Density-matrix conditions for a seven-site cluster with 12 bonds in the attractive Hubbard model

The seven sites have one orbital each, and the 12 bonds are 1–2–3–4–5, 6–7, 1–3, 1–4, 1–5, 2–4, 2–5, 2–6 and 3–5. The Hamiltonian is H = −t Σ hᵢⱼ + U Σ nᵢ↑nᵢ↓, where hᵢⱼ = Σσ (c†ᵢσ cⱼσ + h.c.) hops along a bond. Here t = 1 and U = −4, so energies are in units of t.

We bound E₀, the lowest energy of this finite lattice model with seven electrons and any spin, by minimizing ⟨H⟩ under conditions that every two-electron density matrix obeys. The dual solutions are verified in interval arithmetic.

Bounds are rounded outwards (lower ones down, upper ones up, after a tiny safety margin that can shift even round values). Gaps, gains and their percentages come from the printed numbers.

The one-electron levels are −4.055, −1.161, 0.493, 1 (three times) and 1.723, so seven free electrons leave an open shell, with one in the three orbitals at 1. The best determinant found gives E₀ ≤ −17.449 and a Lanczos vector of spin 1/2 over 1225 determinants gives E₀ ≤ −17.787, a correlation energy of 0.338.

Averaged over spin rotations and the 24 permutations of the sites that preserve H, the one- and two-electron density matrices have 125 distinct entries, which fix ⟨H⟩ and are tied by ⟨Σnᵢ⟩ = 7 and ⟨c†c(Σnᵢ − 7)⟩ = 0. Condition D asks for ⟨A†A⟩ ≥ 0 for every combination A of products cc, which gives blocks of 28 singlet and 21 triplet pairs. Alone, it lets all 21 electron pairs take the ground state of two electrons with the one-body terms divided by 6. That energy is at least −4.1451 for a singlet and −0.8694 for a triplet, so E₀ ≥ 21×(−4.1451) = −87.0471. This puts 2.75 electrons in one orbital.

Q does the same for c†c†, and G for c†c less a constant, with 49 charge and 49 spin operators. T1 and T2 ask for ⟨A†A + AA†⟩ ≥ 0 with A made of ccc or of c†cc, in which three-electron terms cancel; T2 has 343 spin-½ and 147 spin-3/2 operators. Symmetry splits the blocks further.

conditions | largest block | seconds | E₀ ≥ | gap/correlation energy
DQ | 13 | 0.05 | −84.001 | 19590%
DG | 19 | 0.1 | −19.259 | 436%
DQG | 19 | 0.1 | −19.100 | 388%
DQG + T1 | 34 | 0.2 | −19.049 | 373%
DQG + T2 terms within a bond | 31 | 0.2 | −19.099 | 388%
DQG + T2 terms on any two sites | 49 | 0.2 | −19.033 | 369%
DQG + T1 + T2 | 106 | 1.4 | −18.989 | 356%
DQG at Sᶻ = ½, without the spin average | 37 | 0.4 | −18.043 | 76%

The optima found violate the missing conditions by these lowest eigenvalues, for A with a unit vector of coefficients over distinct products of spin orbitals.

optimum | Q (singlet, triplet) | G (charge, spin) | T1 (spin ½, 3/2) | T2 (spin ½, 3/2)
D | −1.1, −1.0 | −4.6, −6.9 | −1.6, −1.5 | −6.9, −6.9
DQ | imposed | −0.22, −2.5 | −0.50, −0.50 | −2.5, −2.5
DG | −0.16, −0.012 | imposed | −0.097, −0.035 | −0.19, −0.065
DQG | imposed | imposed | −0.029, −0.029 | −0.031, −0.026
DQG + T1 | imposed | imposed | imposed | −0.019, −0.014

A most violated T2 operator at the DQG optimum has 6%, 32% and 62% of its weight on one, two and three sites. Of the 0.111 that T1 and T2 gain together, T1 alone brings 46% and T2 within bonds 1%. Taking one block out of DQG lowers its unrounded bound by 64.900 for G's spin block, 0.153 for Q's singlets, 0.013 for D's singlets, 0.013 for G's charge block and 0.008 for D's triplets, and by under 0.001 for Q's triplets. Some of the uncertified optimal moments compare with the symmetry-averaged trial state's as follows.

moment | DQ | DQG | all five | trial state
⟨n₁⟩ | 1.000 | 0.709 | 0.721 | 0.700
⟨n₂⟩ | 1.000 | 0.720 | 0.743 | 0.676
⟨n₆⟩ | 1.000 | 1.590 | 1.564 | 1.587
⟨n₇⟩ | 1.000 | 1.854 | 1.810 | 1.938
⟨n₁↑n₁↓⟩ | 3.000 | 0.267 | 0.271 | 0.190
⟨n₂↑n₂↓⟩ | 3.000 | 0.249 | 0.253 | 0.195
⟨n₆↑n₆↓⟩ | 3.000 | 0.730 | 0.714 | 0.707
⟨n₇↑n₇↓⟩ | 3.000 | 0.911 | 0.884 | 0.948
⟨h₁₂⟩ | 0.000 | 0.548 | 0.550 | 0.559
⟨h₁₃⟩ | 0.000 | 0.628 | 0.619 | 0.617
⟨h₂₆⟩ | 0.000 | 1.012 | 0.955 | 1.131
⟨h₆₇⟩ | 0.000 | 0.300 | 0.378 | 0.278
⟨S₁·S₂⟩ | 0.000 | −0.025 | −0.027 | −0.024
⟨S₁·S₃⟩ | 0.000 | −0.033 | −0.033 | −0.018
⟨S₂·S₆⟩ | 0.000 | −0.060 | −0.063 | −0.075
⟨S₆·S₇⟩ | 0.000 | −0.014 | −0.023 | −0.012
natural occupation 3 | 1.000 | 1.755 | 1.657 | 1.779
natural occupation 4 | 1.000 | 0.395 | 0.411 | 0.391
natural occupation 5 | 1.000 | 0.395 | 0.411 | 0.391

As the electron number N varies, the first three rungs give these lower bounds.

N | best determinant | trial spin | E₀ ≤ | DQ | DG | DQG | last gap/correlation energy
3 | −10.219 | 1/2 | −10.577 | −15.999 | −10.893 | −10.888 | 87%
4 | −13.657 | 0 | −14.216 | −26.791 | −14.310 | −14.253 | 6.6%
5 | −14.359 | 1/2 | −14.892 | −41.945 | −16.061 | −15.890 | 187%
6 | −17.200 | 0 | −17.610 | −61.108 | −17.850 | −17.685 | 18%
7 | −17.449 | 1/2 | −17.787 | −84.001 | −19.259 | −19.100 | 388%
8 | −19.451 | 0 | −20.438 | −65.605 | −20.621 | −20.509 | 7.2%
9 | −20.201 | 1/2 | −20.512 | −49.761 | −21.956 | −21.859 | 433%